Error bounds on the C7–C11 π bond order in 1,4-dinitrobenzene

1,4-Dinitrobenzene, C₆H₄N₂O₄, has the SMILES O=[N+]([O-])c1ccc([N+](=O)[O-])cc1, whose order numbers its heavy atoms. It is held planar, with these (y, z) in Å and their images under y → −y and z → −z: O1 (1.09, 3.41), N2 (0, 2.84), C4 (0, 1.37), C5 (1.22, 0.70). Hydrogens lie on the outer bisectors, with C–H = 1.09 Å. Ĥ is the Coulomb Hamiltonian of 8 of its 14 valence π electrons (78 electrons in all are frozen) in 9 orbitals: π₄² π₅² π₆² π₇² of Hartree–Fock (RHF) in 6-31G, and the 5 virtual π combinations closest to the STO-3G space. Its rounded integrals define a finite-basis problem, not the continuum one. Energies are in mEh, with totals counted from E(RHF) = −637.317 Eh. The Fock levels are π₄ −467, π₅ −467, π₆ −428 (32% each on C4 and C7), π₇ −404, π₈ 33 (12% each on N2 and N8), π₉ 94 (21% each on N2 and N8), π₁₀ 158, π₁₁ 202 (22% each on C4 and C7) and π₁₂ 387. Percentages are uncertified weights of orbitals on atoms and, below, of vectors in excitations i → a of the RHF determinant (only the largest are listed).

ψ is the lowest of 1368 ¹Ag states (in D₂h), and A is the C7–C11 π bond order, ½(u†v + v†u) summed over spin, for their atomic p_x orbitals u and v, averaged over its D₂h images. Operators are projected on these states. Atomic orbitals are the valence STO-3G functions, projected on all valence π orbitals, inactive ones included, and Löwdin-orthogonalized. Enclose ⟨A⟩ in ψ from the means E, a and standard deviations σ, Δ of Ĥ, A in trial states φ: configuration interaction truncated by excitation rank. A sharp floor under the second level may be used. Bounds are rounded outwards. Widths are taken from the printed bounds; other table entries, intermediate steps and diagnostics use unrounded values.

As an exception, ratios quoted in the text come from the printed numbers. Bounds on sin θ are rounded up, and the worst-case cos θ down.

The one-electron matrix of A has the rounded eigenvalues −0.175, −0.17, 0 (×5), 0.002, 0.169, and the frozen electrons add 0.349. Filling the unrounded ones from either end with 4 pairs gives A₋ = −0.35 ≤ A ≤ A₊ = 0.7. The determinant's Δ² = 2×0.0611² (π₆ → π₁₂) + 2×0.0456² (π₆ → π₉) ≈ 0.108², and its σ² = 286² is 21% π₄ π₅ → π₈ π₉, 8.2% π₇² → π₁₀² and 7.8% π₄ π₅ → π₉ π₁₁. The second ¹Ag level (19% π₄ π₅ → π₈ π₉), rounded down, is β = 147. A verified Cholesky factorization of Ĥ − β plus a rank-one term proves that only ψ lies below it (this step needs the whole matrix, and is not timed below).

Write ψ = φ cos θ + χ sin θ, with χ ⊥ φ. Any admixture of levels above β adds to the spread of φ's energy, so (Temple, Eckart) tan θ ≤ σ/(β − E), which for CISD is 123.0/(147 + 103.7): at worst, sin θ = 0.441 and cos θ = 0.8975. If B ⪰ 0 has mean b in φ, Cauchy–Schwarz gives ⟨B⟩ ≥ ⟨ψ|B|φ⟩²/b ≥ (b cos θ − Δ sin θ)²/b for a positive bracket (Weinhold). Here a = 0.636 and Δ = 0.1240. For B = A + 0.35 the bracket is 0.986×0.8975 − 0.1240×0.441 = 0.830, so ⟨A⟩ ≥ −0.35 + 0.830²/0.986 ≈ 0.34. For B = 0.7 − A the bracket is 0.064×0.8975 − 0.1240×0.441 = 0.003, which adds next to nothing to A₊.

The same steps for each trial state, with the milliseconds taken to find it, give:
φ | dimension | ms | E | σ | a | Δ | sin θ ≤ | lower | upper
RHF | 1 | <0.1 | 0.0 | 286 | 0.642 | 0.108 | 0.890 | −0.23 | A₊
CISD | 69 | 0.5 | −103.7 | 123 | 0.636 | 0.124 | 0.441 | 0.34 | A₊
CISDT | 273 | 3 | −104.8 | 118 | 0.637 | 0.125 | 0.425 | 0.36 | A₊
CISDTQ | 721 | 37 | −115.0 | 33.4 | 0.634 | 0.131 | 0.127 | 0.585 | 0.664
CISDTQ5 | 1112 | 120 | −115.1 | 28.2 | 0.634 | 0.131 | 0.107 | 0.595 | 0.660
CISDTQ56 | 1325 | 210 | −115.5 | 4.99 | 0.634 | 0.131 | 0.0191 | 0.628 | 0.639

The RHF value, 0.6417, is first excluded by CISDTQ56, and that proves that correlation in this space lowers ⟨A⟩ by 0.002 to 0.014. The width at CISDTQ56 is 140% of 0.00787, the distance from RHF's 0.64173 to the uncertified true 0.63386.

Diagonalization (uncertified) gives E₀ = −115.52 and ⟨A⟩ = 0.6339, and locates the slack. For some of the trial states, the table compares the bound on sin θ that an exact E₀ would allow with the true value, and then shows what the error χ is made of and how much it changes ⟨A⟩:
φ | E − E₀ | Eckart's √((E − E₀)/(β − E₀)) | true sin θ | χ | unsigned cosine of χ and (A − a)φ | linear term, sin 2θ ⟨χ, Aφ⟩ | ⟨A⟩ − a
CISD | 12 | 0.22 | 0.11 | 73% quadruples | 0.010 | −0.00027 | −0.0026
CISDT | 11 | 0.21 | 0.10 | 84% quadruples | 0.044 | −0.0011 | −0.0030
CISDTQ | 0.55 | 0.046 | 0.017 | 60% 6-fold excitations | 0.040 | −0.00018 | −0.00030
CISDTQ5 | 0.38 | 0.039 | 0.014 | 92% 6-fold excitations | 0.047 | −0.00017 | −0.00025
CISDTQ56 | 0.0087 | 0.0058 | 0.0018 | 58% 7-fold excitations | 0.013 | −6.2×10⁻⁶ | −7.9×10⁻⁶

At CISDT, the bound on sin θ is 4.2 times the truth: it allows for an error only 263 above E₀, while the root-mean-square excitation is 1190. For CISDT, (A − a)φ is 56% singles and χ mainly quadruples, and taking the two as parallel overstates the linear term 23-fold.

With CISDTQ56's sin θ ≤ 0.0191, the same quantity at some other places (* averaged over equivalent places) is bounded too:
place | range | RHF | a | Δ | lower | upper
O1–N2* | [−0.024, 0.699] | 0.6812 | 0.6480 | 0.116 | 0.6433 | 0.6524
N2–C4* | [−0.47, 0.73] | 0.243 | 0.221 | 0.195 | 0.213 | 0.229
C5–C6* | [−0.7, 1] | 0.668 | 0.641 | 0.207 | 0.632 | 0.650

This proves the order N2–C4 < {C7–C11, C5–C6, O1–N2}.